Order of two Bloch levels at M in a tetragonal lattice with space group P4₃22

A particle in the infinite continuum has H = −∇² + V, with

V = 0.1 C₁ − 0.1 C₂ + 0.1 C₃
C₁ = cos x + cos y
C₂ = sin x sin z + sin y cos z
C₃ = cos x cos y

The coordinates are the phases bᵢ·r of the cell's reciprocal basis, so ∇² = ∂x² + ∂y² + 0.75∂z², with energies in units of ħ²b₁²/2m. Reciprocal vectors G = (h, j, l) have integer entries, and |G|² = h² + j² + 0.75l².

At Bloch vector k = (1/2, 1/2, 0), sector A is even under (x, y, z) → (−x, y, −z) and (−y, −x, −z + 3π/2). Sector B is odd under (−x, y, −z) and (−y, x, z + 3π/2). Bound their lowest levels, E_A and E_B, and Δ = E_B − E_A.

Bounds are rounded outwards (lower ones down, upper ones up), and each term in a sum's upper bound is rounded up. Percentages, and bounds on Δ for this V, come from the printed numbers.

Term by term V ≥ −(0.1×2 + 0.1×2 + 0.1×1) = −0.5, and subdividing the cell proves V ≥ v = −0.201.

Sector A has symmetrized waves of kinetic energy 0.5, 1.25, 2.5, …, of which five are needed.

function | kinetic energy t | mean square
f₁ = cos(x/2) cos(y/2) | 0.5 | 1/4
f₂ = cos(x/2) sin(y/2) cos z + sin(x/2) cos(y/2) sin z | 1.25 | 1/4
f₃ = cos(3x/2) cos(y/2) + cos(x/2) cos(3y/2) | 2.5 | 1/2
f₄ = sin(3x/2) cos(y/2) sin z + cos(x/2) sin(3y/2) cos z | 3.25 | 1/4
f₅ = cos(3x/2) cos(3y/2) | 4.5 | 1/4

C₁f₁ = f₁ + (1/2) f₃
C₂f₁ = (1/2) f₂ + (1/2) f₄
C₃f₁ = (1/4) f₁ + (1/4) f₃ + (1/4) f₅
Vf₁ = 0.125 f₁ − 0.05 f₂ + 0.075 f₃ − 0.05 f₄ + 0.025 f₅

So f₁ has energy θ = 0.5 + 0.125 = 0.625, and squared couplings (after normalization) w₂ = 0.05² = 0.0025, w₃ = 0.075²×2 = 0.01125, w₄ = 0.05² = 0.0025 and w₅ = 0.025² = 0.000625. Orthogonal to f₁, H ≥ t + v ≥ 1.25 − 0.201 = 1.049. By the Schur complement, any E below 1.049 with Σ w/(t + v − E) ≤ θ − E is a lower bound. At E = 0.611 the sum is 0.0025/0.438 + 0.01125/1.688 + 0.0025/2.438 + 0.000625/3.688 ≤ 0.0058 + 0.0067 + 0.0011 + 0.0002 = 0.0138, and θ − E = 0.014, so E_A ≥ 0.611. Temple's inequality, with variance Σw = 0.016875 and the second level at least 1.049, gives 0.625 − 0.016875/0.424 ≥ 0.585. V averages 0.075 in f₃, so f₁ + u f₃ has energy (0.625 + 0.3 u + 5.15 u²)/(1 + 2 u²), and u = −0.038 gives E_A ≤ 0.620.

Sector B starts at t = 0.5, 1.25, 2.5, …, of which five are needed.

function | t | mean square
g₁ = sin(x/2) sin(y/2) | 0.5 | 1/4
g₂ = cos(x/2) sin(y/2) sin z + sin(x/2) cos(y/2) cos z | 1.25 | 1/4
g₃ = sin(3x/2) sin(y/2) + sin(x/2) sin(3y/2) | 2.5 | 1/2
g₄ = cos(3x/2) sin(y/2) sin z + sin(x/2) cos(3y/2) cos z | 3.25 | 1/4
g₅ = sin(3x/2) sin(3y/2) | 4.5 | 1/4

C₁g₁ = −g₁ + (1/2) g₃
C₂g₁ = (1/2) g₂ − (1/2) g₄
C₃g₁ = (1/4) g₁ − (1/4) g₃ + (1/4) g₅
Vg₁ = −0.075 g₁ − 0.05 g₂ + 0.025 g₃ + 0.05 g₄ + 0.025 g₅

Here θ = 0.5 − 0.075 = 0.425, and w₂ = 0.05² = 0.0025, w₃ = 0.025²×2 = 0.00125, w₄ = 0.05² = 0.0025 and w₅ = 0.025² = 0.000625. E must stay below 1.25 − 0.201 = 1.049. At E = 0.4192 the sum is 0.0025/0.6298 + 0.00125/1.8798 + 0.0025/2.6298 + 0.000625/3.8798 ≤ 0.00397 + 0.00067 + 0.00096 + 0.00017 = 0.00577, and θ − E = 0.0058, so E_B ≥ 0.4192. Temple's inequality, with variance Σw = 0.006875, gives 0.425 − 0.006875/0.624 ≥ 0.4139. V averages −0.025 in g₂, so g₁ + u g₂ has energy (0.425 − 0.1 u + 1.225 u²)/(1 + u²), and u = 0.062 gives E_B ≤ 0.4219.

So far −0.2008 ≤ Δ ≤ −0.1891, which already puts B lower. Now let P project on a sector's n functions of least kinetic energy, listed above or not. Ritz's upper bound ignores the rest. Schur's lower bound keeps the couplings to them, but lowers V to −0.201 among them. Aronszajn's lowers W = V + 0.201 ≥ 0 to WP(PWP)⁻¹PW, and also bounds the second level, which Temple's inequality needs.

sector | n | Ritz (upper) | Schur | Aronszajn | Temple | (upper − best lower)/splitting | time
A | 1 | 0.625 | 0.611 | 0.611 | 0.586 | 7.2% | 4 ms
A | 3 | 0.61484 | 0.61392 | 0.61393 | 0.61090 | 0.47% | 4 ms
A | 7 | 0.614013 | 0.614000 | 0.614001 | 0.613913 | 0.0062% | 4 ms
A | 16 | 0.61400146 | 0.61400139 | 0.61400139 | 0.61400056 | 3.6×10⁻⁵% | 5 ms
B | 1 | 0.4250 | 0.4192 | 0.4195 | 0.4143 | 2.8% | 4 ms
B | 3 | 0.4214 | 0.4201 | 0.4202 | 0.4172 | 0.62% | 4 ms
B | 7 | 0.4202524 | 0.4202505 | 0.4202505 | 0.4202400 | 0.00098% | 4 ms

Hence −0.19375096 ≤ Δ ≤ −0.19374899, and B is lower. Among all the levels at this k (uncertified), E_A is band 4 and E_B is band 1.

First-order perturbation theory gives Δ = −0.2. Second order gives 0.625 − 0.0025/0.75 − 0.01125/2 − 0.0025/2.75 − 0.000625/4 ≈ 0.614976 for A, which is provably too high, by about 0.50% of |Δ|. For B it gives 0.425 − 0.0025/0.75 − 0.00125/2 − 0.0025/2.75 − 0.000625/4 ≈ 0.419976, which is provably too low, by about 0.14% of |Δ|.

By Hellmann–Feynman, ⟨C⟩ is a level's slope in that term's amplitude. The means in the converged states are uncertified, and the last column is proved.

term | mean in f₁ | in state A | in g₁ | in state B | Δ without the term
C₁ | 1 | 0.92 | −1 | −1.02 | [−0.000001, 0.000001]
C₂ | 0 | 0.10 | 0 | 0.08 | [−0.195, −0.194]
C₃ | 1/4 | 0.21 | 1/4 | 0.26 | [−0.199, −0.198]